Two unequal rooms joined by two doors

The hard box 0 < x < 16, 0 < y < 9 has a thin hard wall at x = 12, open for 1 < y < 2 and 3 < y < 8. Bound the lowest levels of the continuum −∇².

Bounds, including those on the lowest level's shift, are rounded outwards (lower ones down, upper ones up). Gaps, percentages and the shift come from the printed numbers.

Without the wall, the first levels are 337π²/20736 = 0.1604 and 145π²/5184 = 0.2761. With the doors shut, the first is 25π²/1296 = 0.1903859. At energy E, the mode sin qy with q = mπ/9 has κ = √(q² − E), and with unit value at the wall and zero at both ends, its slope drops there by D = κ(coth 12κ + coth 4κ).

Weinstein's method lowers the levels by relaxing ψ = 0 on the wall to the single condition ∫gψ dy = 0. Take g = 1 on (0, 0.75), 3 on (0.75, 1), 5 on (2, 2.25), 4 on (2.25, 2.75), 12 on (2.75, 3), 8 on (8, 8.25) and 1 on (8.25, 9), so that G = ∫g sin qy dy = [1 + 2 cos(3q/4) − 3 cos(q) + 5 cos(2q) − cos(9q/4) + 8 cos(11q/4) − 12 cos(3q) + 8 cos(8q) − 7 cos(33q/4) − cos(9q)]/q. At E = 0.177:

m | κ | D | G | G²/D ≤
1 | 0.234847i | −0.5289 | 5.926 | −66.39
2 | 0.5571 | 1.127 | 5.2027 | 24.02
3 | 0.95897 | 1.9188 | 5.1028 | 13.58
4 | 1.3314 | 2.663 | −3.909 | 5.74
5 | 1.694 | 3.388 | −1.750 | 0.91
6 | 2.0517 | 4.103 | −4.809 | 5.64
7 | 2.407 | 4.814 | 3.891 | 3.15
8 | 2.7607 | 5.521 | 2.872 | 1.50
9 | 3.1133 | 6.227 | 5.498 | 4.86
10 | 3.465 | 6.930 | 0.454 | 0.03

The later terms add at most 6.94, for a total of at most −0.02. A negative total means that the constraint removes the one level below E, so λ₁ ≥ 0.177. From above, let ψ solve −∇²ψ = Eψ in each room. Across the doors it is piecewise linear, with 0 at the ends and 1 at 1.5, 4 at 3.5, 6 at 5.5 and 3 at 7.5. Its transform is F = [−2 sin(q) + 4 sin(3q/2) − 2 sin(2q) − 8 sin(3q) + 7 sin(7q/2) + 5/2 sin(11q/2) + 9/2 sin(15q/2) − 6 sin(8q)]/q². At E = 0.179:

m | κ | D | F | F²D ≤
1 | 0.239067i | −0.6858 | 18.278 | −229.1
2 | 0.5553 | 1.124 | −7.934 | 70.8
3 | 0.9579 | 1.917 | −4.478 | 38.5
4 | 1.3306 | 2.661 | 2.728 | 19.9
5 | 1.6933 | 3.387 | 0.766 | 2.0
6 | 2.051 | 4.102 | 2.073 | 17.7
7 | 2.4066 | 4.813 | −1.185 | 6.8
8 | 2.7603 | 5.521 | −0.690 | 2.7
9 | 3.113 | 6.226 | −1.824 | 20.8
10 | 3.465 | 6.930 | 0.260 | 0.5

The later terms add at most 28.4, for a total of at most −21. This has the sign of ∫|∇ψ|² − Eψ², so λ₁ ≤ 0.179. With several functions of each kind the sums become matrices, whose negative eigenvalues count the levels. The first row below starts afresh, with a constant g on each piece of wall and a single hat function in each door, and later rows subdivide these, most finely near the wall's tips.

functions g, ψ | λ₁ | λ₂ | λ₃ | λ₄ | λ₁'s gap/shift | time
3, 2 | 0.1761 to 0.1810 | 0.319 to 0.343 | 0.487 to 0.509 | 0.5543 to 0.5603 | 38% | 90 ms
10, 8 | 0.17703 to 0.17798 | 0.3237 to 0.3282 | 0.4915 to 0.4954 | 0.5549 to 0.5562 | 7.3% | 0.1 s
20, 18 | 0.17727 to 0.17749 | 0.3248 to 0.3258 | 0.4924 to 0.4933 | 0.5552 to 0.5555 | 1.7% | 0.2 s
44, 40 | 0.177353 to 0.177376 | 0.3251 to 0.3253 | 0.4927 to 0.4928 | 0.5552 to 0.5554 | 0.18% | 0.4 s

The shift of λ₁ from the shut room is 0.01300 to 0.01304, and the table divides by the first. That is 43% of what removing the wall would give, with 67% of it open.